Barta bounds for the 2pσ level of CaH²⁰⁺ at R = 0.3

An electron in ℝ³ has H = −½Δ − 20/r_A − 1/r_B in atomic units, with A and B fixed 0.3 apart. With ξ = (r_A+r_B)/0.3 and η = (r_B−r_A)/0.3, 2pσ is f(ξ)g(η), where f has no node and g has one node. We enclose its energy E without any integral.

Bounds are rounded outwards (lower ones down, upper ones up). Gaps come from the printed bounds.

For E = −(200/9)p², 2r_Ar_B(H−E) acts on fg as the sum of
X = −(ξ²−1)∂² − 2ξ∂ + p²(ξ²−1) − 6.3ξ and Y = −(1−η²)∂² + 2η∂ + p²(1−η²) − 5.7η.
X's lowest eigenvalue α and Y's second β grow with p and cancel at 2pσ, so α + β ≥ 0 at some p proves E ≥ −(200/9)p². Barta's inequality, applied between the nodes, keeps them within the ranges of Xf/f and Yg/g for trial functions with the right numbers of nodes. These ratios have poles unless Xf and Yg vanish at the nodes.

From below, take p = 1.574, t = (ξ−1)/(ξ+1) in [0,1), and f = (ξ+1)^(1.002) e^(−1.574ξ)h(t). Then Xf/f has the term (3.148×2.002 − 6.3)ξ ≥ 0.002296, and the rest is −4.1563 − 1.0040t − [t(1−t)²h″ + (1 − 6.292t − 1.004t²)h′]/h. Put h = exp(∫v dt) with v = 0.153. That makes the rest
−4.3093 − 0.0647t + 0.2004t² − 0.0234t³,
whose turning and end values are −4.3093 at t = 0, −4.3146 at 0.17 and −4.1970 at 1. Adding the ξ term's 0.002296, α ≥ −4.313.
Put g = (η−0.717)exp(∫v dη) with v = ℓ + (η−0.717)(0.068 − 0.049η), where ℓ ≈ 1.4756 has the least degree that makes Yg vanish at 0.717. Then Yg/g = 2.4775 − 5.7η − 2.4775η² − (1−η²)(2.1390 + 0.1963η − 0.1292η² − 0.0101η³ + 0.0024η⁴) + 2η(1.4268 + 0.1031η − 0.049η²) − (−3.9800 − 3.0492η − 0.136η² + 0.098η³), the last bracket coming from differentiating the factor (η−0.717). That is
4.3185 + 0.0065η + 0.1329η² + 0.0104η³ − 0.1316η⁴ − 0.0101η⁵ + 0.0024η⁶,
whose turning and end values are 4.3154 at η = −1, 4.3459 at −0.70, 4.3184 at −0.02, 4.3590 at 0.73 and 4.3290 at 1. So β ≥ 4.315, α + β ≥ 0.002, and E ≥ −(200/9)(1.574)² ≥ −55.06. Here and below, coefficients are shown rounded, but each step and value uses the exact ones.

From above, take p = 1.564, and f = (ξ+1)^(1.014) e^(−1.564ξ)h(t). Then Xf/f has the term (3.128×2.014 − 6.3)ξ ≤ −0.000208, and the rest is −4.1858 − 1.0282t − [t(1−t)²h″ + (1 − 6.228t − 1.028t²)h′]/h. Put h = exp(∫v dt) with v = 0.142. That makes the rest
−4.3278 − 0.1640t + 0.1863t² − 0.0202t³,
whose turning and end values are −4.3278 at t = 0, −4.3658 at 0.48 and −4.3256 at 1. Adding the ξ term's −0.000208, α ≤ −4.325.
Put g = (η−0.716)exp(∫v dη) with v = ℓ + (η−0.716)(0.06 − 0.03η), where ℓ ≈ 1.4692 has the least degree that makes Yg vanish at 0.716. Then Yg/g = 2.4461 − 5.7η − 2.4461η² − (1−η²)(2.1156 + 0.1724η − 0.0789η² − 0.0049η³ + 0.0009η⁴) + 2η(1.4262 + 0.0815η − 0.03η²) − (−3.9839 − 2.9984η − 0.12η² + 0.06η³)
= 4.3144 − 0.0216η + 0.0314η² + 0.0573η³ − 0.0798η⁴ − 0.0049η⁵ + 0.0009η⁶,
whose turning and end values are 4.2360 at η = −1, 4.3224 at −0.40, 4.3115 at 0.25, 4.3146 at 0.65 and 4.2977 at 1. So β ≤ 4.323, α + β ≤ −0.002, and E ≤ −(200/9)(1.564)² ≤ −54.35.

At p = 1.574, α's floor −4.313 becomes −5.16 without the coefficient 0.153. At p = 1.574, β's floor 4.315 becomes 2.72 with the node 0.717 at 0.667, 3.40 with the node 0.717 at 0.767, 4.08 without the coefficient 0.068 and 4.14 without the coefficient −0.049. Without (ξ+1)^(1.002), Xf/f would fall like −3.152ξ and give no bound.

Tuning p, the nodes and the polynomials in the two exponents, of the listed degrees in t and η, gives these bounds on E. It starts from a fit to the finite-difference results below. The slack is how far the floors lie under α and β at the true p.
degrees | lower | upper | gap/(−E) | slack under α, β | time
0, 1 | −71.9 | −51.8 | 37% | 0.9, 0.3 | 30 ms
0, 2 | −64.4 | −52.5 | 22% | 0.9, 0.08 | 60 ms
1, 3 | −54.96 | −54.45 | 0.93% | 0.003, 0.01 | 90 ms
1, 4 | −54.85 | −54.54 | 0.57% | 0.003, 0.002 | 80 ms
2, 5 | −54.7882 | −54.7787 | 0.017% | 0.0003, 0.0002 | 80 ms
3, 7 | −54.78202 | −54.78178 | 0.00044% | 2×10⁻⁶, 4×10⁻⁶ | 0.1 s
4, 9 | −54.7819549 | −54.7819465 | 1.5×10⁻⁵% | <10⁻⁶, <10⁻⁶ | 0.2 s

Finite differences, uncertified, give E ≈ −54.7820 and α = −β ≈ −4.324, with g vanishing at η ≈ 0.717.